Local-energy lower bounds in the M = 0⁻ sector of charges −1, −1, +4 with masses 3, 1, 12 in a plane

Particles 1, 2 and 3 have charges −1, −1, +4 and masses 3, 1, 12, and move in a continuous plane, with 1/r potentials. With ħ = 1,
H = p₁²/6 + p₂²/2 + p₃²/24 − 4/r₁ − 4/r₂ + 1/r₁₂,
where r₁ and r₂ are measured from particle 3 and p₃ = −p₁ − p₂.
The M = 0⁻ sector has angular momentum 0 and odd parity under reflection. It has no s orbitals, so its continuum starts at E∞ = −8.53333333…, the 2p energy of the pair (1, 3), whose reduced mass is 2.4. Bound the bottom E₁ of its spectrum from below without knowing any higher level, with gaps relative to the binding energy B = E∞ − E₁.

Bounds and the final range are rounded outwards (lower ends down, upper ends up). Gaps come from the printed numbers.

Barta's inequality. Every function of the sector is A times a function of r₁, r₂, r₁₂, with A = x₁y₂ − y₁x₂. Take φ = N exp(−S) with N = A, which needn't be normalizable. Writing ψ = φf gives ⟨H⟩ = ∫ |φ|² Σᵢ|∇ᵢf|²/(2mᵢ) + ⟨Hφ/φ⟩, so E₁ is at least the infimum of the local energy Hφ/φ = V + Σᵢ(ΔᵢS − |∇ᵢS|² + 2∇ᵢS·∇ᵢN/N)/(2mᵢ), as the kinetic energy annihilates N. The poles of the potential V cancel if S's slope in each distance is exactly that pair's reduced mass times its attraction, divided by ½ (in a plane) plus the order of N's zero where that pair meets, here 2.4 × 4/1.5, (12/13) × 4/1.5 and −0.75 × 1/1.5. That gives S₀ = 6.4r₁ + (32/13)r₂ − 0.5r₁₂ and, with θᵢ the angle at particle i,
Hφ/φ = −4673/390 + (16/15) cos θ₁ + (16/13) cos θ₂ − (256/195) cos θ₃.
This is least on a straight line, since a stationary triangle would need all three cosines' coefficients to share a strict sign. With particle 1, 2 or 3 in the middle it is −1707/130, −5249/390 or −653/78, so E₁ ≥ −5249/390. Dropping the repulsion and p₃² gives −128/9, which is worse. From above, 140 Hylleraas terms give E₁ ≤ −10.49419, which sets the scale B ≈ 1.961.

Cubic corrections. Take S = S₀ + P/(ℓ² + r₁² + r₂²) with ℓ = 1, where the cubic P leaves those slopes unchanged wherever two particles meet. Hφ/φ is concave in P, so the best P solves a convex problem. Its terms were dropped one at a time, always the one least missed on a sample of triangles. The table admits them in the reverse order, and gives the best bound so far:
term added | E₁ ≥ | gap/B
r₁₂² | −5249/390 | 1.5
r₁³ | −13.23 | 1.4
r₂³ | −11.89 | 0.71
r₂(r₁² − r₁₂²) | −11.466 | 0.50
r₁(r₂² − r₁₂²) | −11.4 | 0.46
[r₁r₂(r₁ + r₂ − r₁₂) + r₁₂(r₁² + r₂²)/2] | −11.4 | 0.46
r₁₂³ | −11.06 | 0.29
r₁² | −11.032 | 0.27
r₂² | −11.004 | 0.26
r₁₂(r₁² − r₂²) | −11.003 | 0.26
With all the terms, ℓ = 0.3 gives −11.081, ℓ = 0.6 gives −11.005 and ℓ = 3 gives −11.282.

Certificates. Clearing denominators turns Hφ/φ − E into a polynomial of degree 11, and its Bernstein coefficients are checked to be nonnegative on boxes of size and shape that cover all triangles, however large. With P's coefficients rounded, which can cost a little,
P = 0.64r₁₂² − 1.4r₁³ − 0.92r₂³ proves E₁ ≥ −11.89;
P = 0.51r₁₂² − r₁³ − 0.49r₂³ − 0.32r₂(r₁² − r₁₂²) proves E₁ ≥ −11.475;
P = 0.18r₁² + 0.49r₁₂² − 1.5r₁³ − 0.85r₂³ − 0.36r₁₂³ − 0.46r₁(r₂² − r₁₂²) − 0.63r₂(r₁² − r₁₂²) + 0.68[r₁r₂(r₁ + r₂ − r₁₂) + r₁₂(r₁² + r₂²)/2] proves E₁ ≥ −11.047. On a few triangles, the local energy of S₀ compares as follows with that for the last P, whose three parts use the unrounded slopes:
r₁, r₂, r₁₂ | Hφ/φ for S₀ | S's three slopes | V | terms linear in S | quadratic term | Hφ/φ
0.3, 1.5, 1.2 | −13.13 | 6.41, 1.51, 0.311 | −15.17 | 15.43 | −10.45 | −10.19
0.3, 1.5, 1.8 | −8.37 | 6.42, 1.55, 0.294 | −15.44 | 15.13 | −10.20 | −10.51
0.6, 0.3, 0.3 | −13.46 | 5.63, 2.42, −0.151 | −16.667 | 17.933 | −11.005 | −9.739
0.6, 0.9, 1.2 | −9.84 | 5.91, 1.94, 0.272 | −10.278 | 9.370 | −9.936 | −10.844
0.6, 3, 3 | −10.80 | 6.42, 1.45, 0.289 | −7.6667 | 7.5833 | −10.3370 | −10.4204
0.9, 1.2, 1.5 | −10.36 | 5.65, 1.91, 0.294 | −7.11 | 6.29 | −9.47 | −10.29
1.5, 0.6, 1.2 | −12.23 | 4.80, 2.64, 0.181 | −8.50 | 9.40 | −9.42 | −8.52
1.8, 2.4, 3 | −10.36 | 5.51, 1.94, 0.238 | −3.56 | 3.01 | −9.04 | −9.59

What holds the cubic bound down at ℓ = 1. The dual optimum (uncertified) is a distribution over the triangles where Hφ/φ is least. Each row merges nearby triangles and shows the heaviest:
weight | r₁, r₂, r₁₂
61% | 0.39, 0.88, 1.07
21% | 0.079, 0.634, 0.555 (flat)
11% | infinitely large, as 1.00 : 0.62 : 0.38 (flat)
7% | 0.383, ≈ 0, 0.383 (flat)
< 1% | all others

Higher degrees. Take S = S₀ + P/(ℓ² + r₁² + r₂²)ⁿ, with P of degree 2n + 1 and ℓ from a coarse scan:
n | coefficients | ℓ | E₁ ≥ | gap/B | seconds
1 | 10 | 1 | −11.003 | 0.26 | 2
2 | 40 | 0.6 | −10.5416 | 0.024 | 6
3 | 98 | 0.4 | −10.50171 | 0.0038 | 60
So −10.50171 ≤ E₁ ≤ −10.49419. The binding energy lies between 1.96085 and 1.96838.